Testing the pair occupations of five fermion modes

Let pᵢ = ⟨nᵢ⟩ and pᵢⱼ = ⟨nᵢnⱼ⟩, in percent. Does any state, with any mixture of particle numbers, have these values?
  (a) p₁ = 20, p₂ = 50, p₃ = 60, p₄ = 50, p₅ = 25, p₁₂ = 20, p₁₃ = 10, p₁₄ = 20, p₁₅ = 10, p₂₃ = 25, p₂₄ = 35, p₂₅ = 25, p₃₄ = 40, p₃₅ = 15, p₄₅ = 25
  (b) p₁ = 25, p₂ = 30, p₃ = 55, p₄ = 55, p₅ = 65, p₁₂ = 0, p₁₃ = 5, p₁₄ = 5, p₁₅ = 15, p₂₃ = 5, p₂₄ = 5, p₂₅ = 30, p₃₄ = 55, p₃₅ = 30, p₄₅ = 30
  (c) p₁ = 50, p₂ = 38, p₃ = 46, p₄ = 46, p₅ = 54, p₁₂ = 18, p₁₃ = 18, p₁₄ = 22, p₁₅ = 34, p₂₃ = 16, p₂₄ = 16, p₂₅ = 22, p₃₄ = 34, p₃₅ = 20, p₄₅ = 34
  (d) p₁ = 60, p₂ = 36, p₃ = 70, p₄ = 70, p₅ = 16, p₁₂ = 18, p₁₃ = 48, p₁₄ = 42, p₁₅ = 10, p₂₃ = 18, p₂₄ = 6, p₂₅ = 6, p₃₄ = 52, p₃₅ = 10, p₄₅ = 16

(a) A two-body density matrix must obey the N-representability conditions D, G and Q. Their diagonal parts say that a pair's four outcomes have nonnegative probabilities, pᵢⱼ, pᵢ − pᵢⱼ, pⱼ − pᵢⱼ and 100 − pᵢ − pⱼ + pᵢⱼ:
modes | both | first only | second only | neither
1 2 | 20 | 0 | 30 | 50
1 3 | 10 | 10 | 50 | 30
1 4 | 20 | 0 | 30 | 50
1 5 | 10 | 10 | 15 | 65
2 3 | 25 | 25 | 35 | 15
2 4 | 35 | 15 | 15 | 35
2 5 | 25 | 25 | 0 | 50
3 4 | 40 | 20 | 10 | 30
3 5 | 15 | 45 | 10 | 30
4 5 | 25 | 25 | 0 | 50
For three modes, the unknown ⟨nᵢnⱼnₖ⟩ cancels between opposite outcomes. All three agree with probability 100 − pᵢ − pⱼ − pₖ + pᵢⱼ + pᵢₖ + pⱼₖ (the T1 condition), and i alone differs with pᵢ − pᵢⱼ − pᵢₖ + pⱼₖ (T2):
modes | agree | each alone differs
1 2 3 | 25 | 15, 15, 45
1 2 4 | 55 | 15, 15, 15
1 2 5 | 60 | 15, 15, 10
1 3 4 | 40 | 30, 30, 0
1 3 5 | 30 | 15, 45, 10
1 4 5 | 60 | 15, 15, 10
2 3 4 | 40 | 30, 30, 0
2 3 5 | 30 | 15, 45, 10
2 4 5 | 60 | 15, 15, 10
3 4 5 | 45 | 30, 0, 25

All pass, and a mixture of occupations has these values: 15% 00000, 20% 00100, 15% 00110, 15% 01000, 15% 01111, 10% 11011, 10% 11110.

(b) For pairs:
modes | both | first only | second only | neither
1 2 | 0 | 25 | 30 | 45
1 3 | 5 | 20 | 50 | 25
1 4 | 5 | 20 | 50 | 25
1 5 | 15 | 10 | 50 | 25
2 3 | 5 | 25 | 50 | 20
2 4 | 5 | 25 | 50 | 20
2 5 | 30 | 0 | 35 | 35
3 4 | 55 | 0 | 0 | 45
3 5 | 30 | 25 | 35 | 10
4 5 | 30 | 25 | 35 | 10
For triples:
modes | agree | each alone differs
1 2 3 | 0 | 25, 30, 45
1 2 4 | 0 | 25, 30, 45
1 2 5 | 25 | 40, 15, 20
1 3 4 | 30 | 70, 0, 0
1 3 5 | 5 | 35, 35, 25
1 4 5 | 5 | 35, 35, 25
2 3 4 | 25 | 75, 0, 0
2 3 5 | 15 | 25, 50, 10
2 4 5 | 15 | 25, 50, 10
3 4 5 | 40 | 0, 0, 60

All pass, and a mixture of occupations has these values: 25% 00110, 20% 00111, 25% 01001, 5% 01111, 10% 10000, 10% 10001, 5% 10111.

(c) For pairs:
modes | both | first only | second only | neither
1 2 | 18 | 32 | 20 | 30
1 3 | 18 | 32 | 28 | 22
1 4 | 22 | 28 | 24 | 26
1 5 | 34 | 16 | 20 | 30
2 3 | 16 | 22 | 30 | 32
2 4 | 16 | 22 | 30 | 32
2 5 | 22 | 16 | 32 | 30
3 4 | 34 | 12 | 12 | 42
3 5 | 20 | 26 | 34 | 20
4 5 | 34 | 12 | 20 | 34
For triples:
modes | agree | each alone differs
1 2 3 | 18 | 30, 22, 30
1 2 4 | 22 | 26, 26, 26
1 2 5 | 32 | 20, 32, 16
1 3 4 | 32 | 44, 16, 8
1 3 5 | 22 | 18, 42, 18
1 4 5 | 40 | 28, 24, 8
2 3 4 | 36 | 40, 12, 12
2 3 5 | 20 | 20, 32, 28
2 4 5 | 34 | 34, 18, 14
3 4 5 | 42 | 26, −2, 34

The negative entry for modes 3, 4 and 5 rules them out. In another form, X = n₃ − n₄ + n₅ is a whole number, so X(X − 1)/2 ≥ 0. As n² = n, its mean in percent would be
  p₄ − p₃₄ + p₃₅ − p₄₅ = 46 − 34 + 20 − 34 = −2,
so no state has these values.

(d) For pairs:
modes | both | first only | second only | neither
1 2 | 18 | 42 | 18 | 22
1 3 | 48 | 12 | 22 | 18
1 4 | 42 | 18 | 28 | 12
1 5 | 10 | 50 | 6 | 34
2 3 | 18 | 18 | 52 | 12
2 4 | 6 | 30 | 64 | 0
2 5 | 6 | 30 | 10 | 54
3 4 | 52 | 18 | 18 | 12
3 5 | 10 | 60 | 6 | 24
4 5 | 16 | 54 | 0 | 30
For triples:
modes | agree | each alone differs
1 2 3 | 18 | 12, 48, 22
1 2 4 | 0 | 6, 54, 40
1 2 5 | 22 | 38, 22, 18
1 3 4 | 42 | 22, 12, 24
1 3 5 | 22 | 12, 22, 44
1 4 5 | 22 | 24, 22, 32
2 3 4 | 0 | 64, 6, 30
2 3 5 | 12 | 22, 48, 18
2 4 5 | 6 | 40, 54, 0
3 4 5 | 22 | 24, 12, 42

All pass, and a mixture of occupations has these values: 22% 00110, 12% 01000, 6% 01011, 12% 10010, 20% 10110, 10% 10111, 18% 11100.